The equation of state of the spinless t–V model on a chain with four-rings and four sites per cell

Spinless fermions move on an infinite one-dimensional lattice with sites A, B, C and D in each cell. Each cell's bonds, with the far end's cell offset in brackets, are of four types:
  α: A–C
  β: A–D, B–C
  γ: B–D
  δ: B–B(1), D–D(1)
Coordination numbers are 2 for A and C, and 4 for B and D.

  H = Σ_bonds [−t T_ij + V n_i n_j],

with T_ij = c†_i c_j + h.c. and n_i = c†_i c_i. Here t = 1 and V = −0.5. Let e(n) be the ground-state energy per site at n fermions per site. What do bounds on it prove about the chemical potential, the charge gap at n = 1/2 and phase separation?

Bounds are rounded outwards (lower ones down, upper ones up), and the lines' intercepts down. Percentages come from the printed numbers.

Lower bounds come from Anderson's argument. In a symmetry-averaged state equivalent terms have equal means, so one cell of H − μ Σ n_i has the same mean as any cluster operator h with the same total coefficient for each type of term. That mean is at least the lowest level of h over all particle numbers. The equivalent sites are A ~ C and B ~ D. The coefficients are optimized on the sites B0 A1 B1 C1 D1 B2, and then on A0 B0 C0 D0 A1 B1 C1 D1 A2 B2 C2 D2 B3, in 3 s a point. Sites are named by position, so B1 is site B of cell 1. Upper bounds are from matrix-product states of bond dimension up to 56. The gap between the two is given relative to the energy that the upper bound gains over uncorrelated sites, filled at random.

At n = 1/2, with sites numbered from 1 as listed, the coefficients on six sites, at μ = −0.76, round to
  h = −T_24 − 0.61 T_25 − 1.39 T_34 − T_35 − 2(T_13 + T_36)/2 − 0.5 n_2 n_4 − 0.27 n_2 n_5 − 0.73 n_3 n_4 − 0.5 n_3 n_5 − (n_1 n_3 + n_3 n_6)/2 + 0.63 n_2 + 0.89 n_4 + 0.52(n_1 + n_6)/2 + 0.7 n_3 + 0.3 n_5.
With 0, 1, 2, … fermions the lowest levels are about 0.00, −1.80, −2.178, −2.178, −2.175, −1.66, 0.04. The proved minimum gives e ≥ [−2.1784 − 0.76 × 2]/4 = −0.9246. A separate certificate, not shown, has less rounded coefficients, and its own minimum over all particle numbers gives −0.9243.

The table's other lower bounds, including all those on 13 sites, come from separate certificates that are not shown. Unless stated otherwise, what follows uses the better lower bound in each row. Each certificate holds at every density, as a line of slope μ below e(n).
n | lower bound, 6 sites | lower bound, 13 sites | upper bound | uncorrelated sites | gap | the better bound's line
1/8 | −0.4268 | −0.3759 | −0.3620 | −0.0117 | 4.0% | −0.1061 − 2.159n
1/4 | −0.6578 | −0.6029 | −0.5835 | −0.0469 | 3.6% | −0.1817 − 1.685n
3/8 | −0.8165 | −0.7801 | −0.7530 | −0.1055 | 4.2% | −0.3991 − 1.016n
1/2 | −0.9243 | −0.8916 | −0.8645 | −0.1875 | 4.0% | −0.5231 − 0.737n
5/8 | −1.0036 | −0.9551 | −0.9314 | −0.2930 | 3.7% | −0.7839 − 0.274n
3/4 | −1.0171 | −0.9644 | −0.9592 | −0.4219 | 0.97% | −0.9839 + 0.026n
7/8 | −0.9523 | −0.9135 | −0.9019 | −0.5742 | 3.5% | −1.5365 + 0.712n
Exactly, e(0) = 0 and e(1) = −0.75.

Since e is convex, its slopes on either side of n lie between those of any chords to a lower and a higher density. The best chords give:
  n = 1/8: μ ≥ (−0.3759 − 0)/0.125 ≥ −3.01 and μ ≤ (−0.5835 + 0.3759)/0.125 ≤ −1.66
  n = 1/4: μ ≥ (−0.6029 + 0.3620)/0.125 ≥ −1.93 and μ ≤ (−0.7530 + 0.6029)/0.125 ≤ −1.20
  n = 3/8: μ ≥ (−0.7801 + 0.5835)/0.125 ≥ −1.58 and μ ≤ (−0.8645 + 0.7801)/0.125 ≤ −0.67
  n = 1/2: μ ≥ (−0.8916 + 0.7530)/0.125 ≥ −1.11 and μ ≤ (−0.9314 + 0.8916)/0.125 ≤ −0.31
  n = 5/8: μ ≥ (−0.9551 + 0.8645)/0.125 ≥ −0.73 and μ ≤ (−0.9592 + 0.9551)/0.125 ≤ −0.03
  n = 3/4: μ ≥ (−0.9644 + 0.9314)/0.125 ≥ −0.27 and μ ≤ (−0.9019 + 0.9644)/0.125 ≤ 0.50
  n = 7/8: μ ≥ (−0.9135 + 0.9592)/0.125 ≥ 0.36 and μ ≤ (−0.75 + 0.9135)/0.125 ≤ 1.31
The charge gap at n = 1/2, the jump of the slope, is at most −0.31 + 1.11 = 0.8. Chords cannot show that it is positive.

If two densities coexist, e is linear between them. That rules out these pairs, and any that enclose them:
  0 and 1/4: mixed with weights 1/2 and 1/2, they have energy at least −0.3015, but e(1/8) ≤ −0.3620;
  1/8 and 3/8: mixed with weights 1/2 and 1/2, they have energy at least −0.5780, but e(1/4) ≤ −0.5835;
  1/4 and 1/2: mixed with weights 1/2 and 1/2, they have energy at least −0.7473, but e(3/8) ≤ −0.7530;
  1/2 and 3/4: mixed with weights 1/2 and 1/2, they have energy at least −0.9280, but e(5/8) ≤ −0.9314;
  5/8 and 7/8: mixed with weights 1/2 and 1/2, they have energy at least −0.9343, but e(3/4) ≤ −0.9592;
  3/4 and 1: mixed with weights 1/2 and 1/2, they have energy at least −0.8572, but e(7/8) ≤ −0.9019.

At a given μ the density minimizes e − μn. A line a + sn and a trial value Φ of e − μn then require a + (s − μ)n ≤ Φ.
  At μ = −1.6 the state with n = 1/4 reaches −0.1835, so n ≥ (−0.1835 + 0.1061)/(−2.159 + 1.6) ≥ 0.13 and n ≤ (−0.1835 + 0.3991)/(−1.016 + 1.6) ≤ 0.37.
  At μ = −1 the state with n = 3/8 reaches −0.3780, so n ≥ (−0.3780 + 0.1817)/(−1.685 + 1) ≥ 0.28 and n ≤ (−0.3780 + 0.5231)/(−0.737 + 1) ≤ 0.56.
  At μ = −0.4 the state with n = 5/8 reaches −0.6814, so n ≥ (−0.6814 + 0.5231)/(−0.737 + 0.4) ≥ 0.46 and n ≤ (−0.6814 + 0.9839)/(0.026 + 0.4) ≤ 0.72.
  At μ = 0.1 the state with n = 3/4 reaches −1.0342, so n ≥ (−1.0342 + 0.9839)/(0.026 − 0.1) ≥ 0.67 and n ≤ (−1.0342 + 1.5365)/(0.712 − 0.1) ≤ 0.83.